Delsarte–Yudin bounds for 140 axes on ℝP⁴ with the frame potential (1 − r²)⁷

N = 140 undirected axes in ℝ⁵ act as classical particles. Two at an angle θ have the distance r = sin θ. The energy E sums (1 − r²)⁷ over all 9730 pairs, and E₀ is its minimum.

Bounds are rounded outwards (lower ones down, upper ones up). Gaps come from the printed bounds, and shares of the gap are rounded so that they add up.

With t = cos²θ, a pair has f(t) = t⁷. The zonal polynomials of ℝP⁴ are P₁ = (5t − 1)/4, P₂ = (21t² − 14t + 1)/8, P₃ = (429t³ − 495t² + 135t − 5)/64, P₄ = (2431t⁴ − 4004t³ + 2002t² − 308t + 7)/128, P₅ = (29393t⁵ − 62985t⁴ + 46410t³ − 13650t² + 1365t − 21)/512, … By the addition theorem, each structure factor S_k = 1 + (1/70) Σ_pairs P_k(t) is a sum of squares. For h = Σ c_k P_k,
E = 9800 c₀ − 70 h(1) + Σ_pairs (f − h) + 70 Σ_(k≥1) c_k S_k,
so E₀ ≥ 9800 c₀ − 70 h(1) if h ≤ f and c₁, c₂, … ≥ 0.

Where should h touch f? The uniform moments are ⟨t^j⟩ = 1/5, 3/35, 1/21, 1/33, 3/143, 1/65, … If S₁ to S_m vanished, a particle's 139 partners would have Σ t^j = 140⟨t^j⟩ − 1 = 27, 11, 17/3, 107/33, 277/143, 15/13, … up to j = m. Rule m, the Gauss or Radau quadrature for these sums, puts w partners at each root t of a polynomial. As f's derivatives are nonnegative, its Hermite interpolant there is an h ≤ f. Each has c_k ≥ 0, and proves E₀ ≥ 70 Σ w f. The last column is the rule's own 1 + Σ w P_(m+1)(t), which no real configuration can make negative. All entries are calculated from the unrounded t and w.
m | polynomial | t (w) | f(t) | lower bound | S_(m+1)
1 | 139t − 27 | 0.194 (139) | 1.043×10⁻⁵ | 0.1 | −15
2 | t(27t − 11) | 0 (72.73), 11/27 (66.27) | 0, 0.001863 | 8.6 | −7.9
3 | 75t² − 46t + 3 | 0.074 (103.11), 0.539 (35.89) | 1.237×10⁻⁸, 0.01324 | 33.2 | −3.9
4 | t(99t² − 78t + 11) | 0 (46.55), 0.184 (68.67), 0.604 (23.79) | 0, 7.139×10⁻⁶, 0.02929 | 48.80 | −0.69
5 | 429t³ − 363t² + 63t − 1 | 0.018 (59.45), 0.216 (57.42), 0.613 (22.13) | 5.285×10⁻¹³, 2.184×10⁻⁵, 0.03240 | 50.27 | 4.0
At m = 6, the rule has a root outside (0, 1). Rule 5 has S₇ = 0.81, S₈ = −1.7, S₉ = 3.0, S₁₀ = 0.083, S₁₁ = 1.9.

For an explicit h of degree 4, round the nodes to 0, 0.2, 0.2, 0.6, 0.6 (doubled where h is tangent). Calculated unrounded and shown to 6 decimals, f's divided differences are
order 0: 0, 0.000013, 0.000013, 0.027994, 0.027994
order 1: 0.000064, 0.000448, 0.069952, 0.326592
order 2: 0.00192, 0.17376, 0.6416
order 3: 0.2864, 1.1696
order 4: 1.472
h = 0.000064t + 0.00192t(t − 0.2) + 0.2864t(t − 0.2)² + 1.472t(t − 0.2)²(t − 0.6)
= −0.024192t + 0.29952t² − 1.1856t³ + 1.472t⁴
= 0.008984 + 0.093561 P₁ + 0.196857 P₂ + 0.18482 P₃ + 0.077506 P₄.
Here f − h = t(t − 0.2)²(t − 0.6)² f⁽⁵⁾(ξ)/120 ≥ 0, h(1) = 0.561728 and E₀ ≥ 48.7.

Rule 5 violates S₈ ≥ 0. Linear programs go further, with h ≤ f proved in interval arithmetic.
degree | k > 5 held at S_k ≈ 0 | nearest shells t (w) with w ≥ 0.01, uncertified | lower bound | next S_k ≤ −0.002 (k ≤ 20) | seconds
8 | 8 | 0.079 (33.3), 0.234 (46.94), 0.614 (21.78) | 50.39 | S₁₁ = −0.18 | 0.08
11 | 8, 11 | 0.083 (32.42), 0.235 (46.29), 0.614 (21.78) | 50.40 | – | 0.07

The best of 541 numerical descents has, numerically, 48 kinds of site, with t from 0 to 0.696. Its verified energy gives 50.40 ≤ E₀ ≤ 52.15. Relative to the upper bound, the gap is 100% at degree 1, 84% at 2, 36% at 3, 6.4% at 4, 3.6% at 5, 3.4% at 8 and 3.4% at 11.

Of the remaining gap of 1.75, Σ (f − h) supplies 16.2% (all shares are uncertified, and from unrounded values). Here the trial's pairs are assigned to the relaxed optimum's nearest shell in t:
r | partners, relaxed | partners, trial | share of gap
0.621 | 21.8 | 21.81 | 14.0%
0.875 | 46.3 | 41.33 | 2.1%
0.957 | 32.4 | 34.3 | 0.1%
0.999 | 38.5 | 41.56 | under 0.1%
The S_k supply 83.8%. Forbidding P_k at degree 11 adds the last column to the relative gap. A 0 means zero within the solvers' tolerance.
k | c_k | relaxed S_k | trial S_k | share of gap | loss
1 | 0.110 | 0 | 0.00063 | 0.3% | 97%
2 | 0.239 | 0 | 0.0017 | 1.7% | 95%
3 | 0.248 | 0 | 0.0096 | 9.6% | 74%
4 | 0.139 | 0 | 0.014 | 7.6% | 28%
5 | 0.0360 | 0 | 0.43 | 62.0% | 0.018%
6 | 0 | 4.2 | 3.3 | 0% | 0
7 | 0 | 0.0095 | 0.31 | 0% | 0
8 | 0.00126 | 0 | 0.42 | 2.1% | 0.24%
9 | 0 | 0.62 | 0.61 | 0% | 0
10 | 0 | 2.5 | 1.8 | 0% | 0
11 | 0.000169 | 0 | 0.66 | 0.5% | 0.0038%

No slack term can exceed the gap, so a ground state has S₁ ≤ 1.75/(70c₁) ≤ 0.23.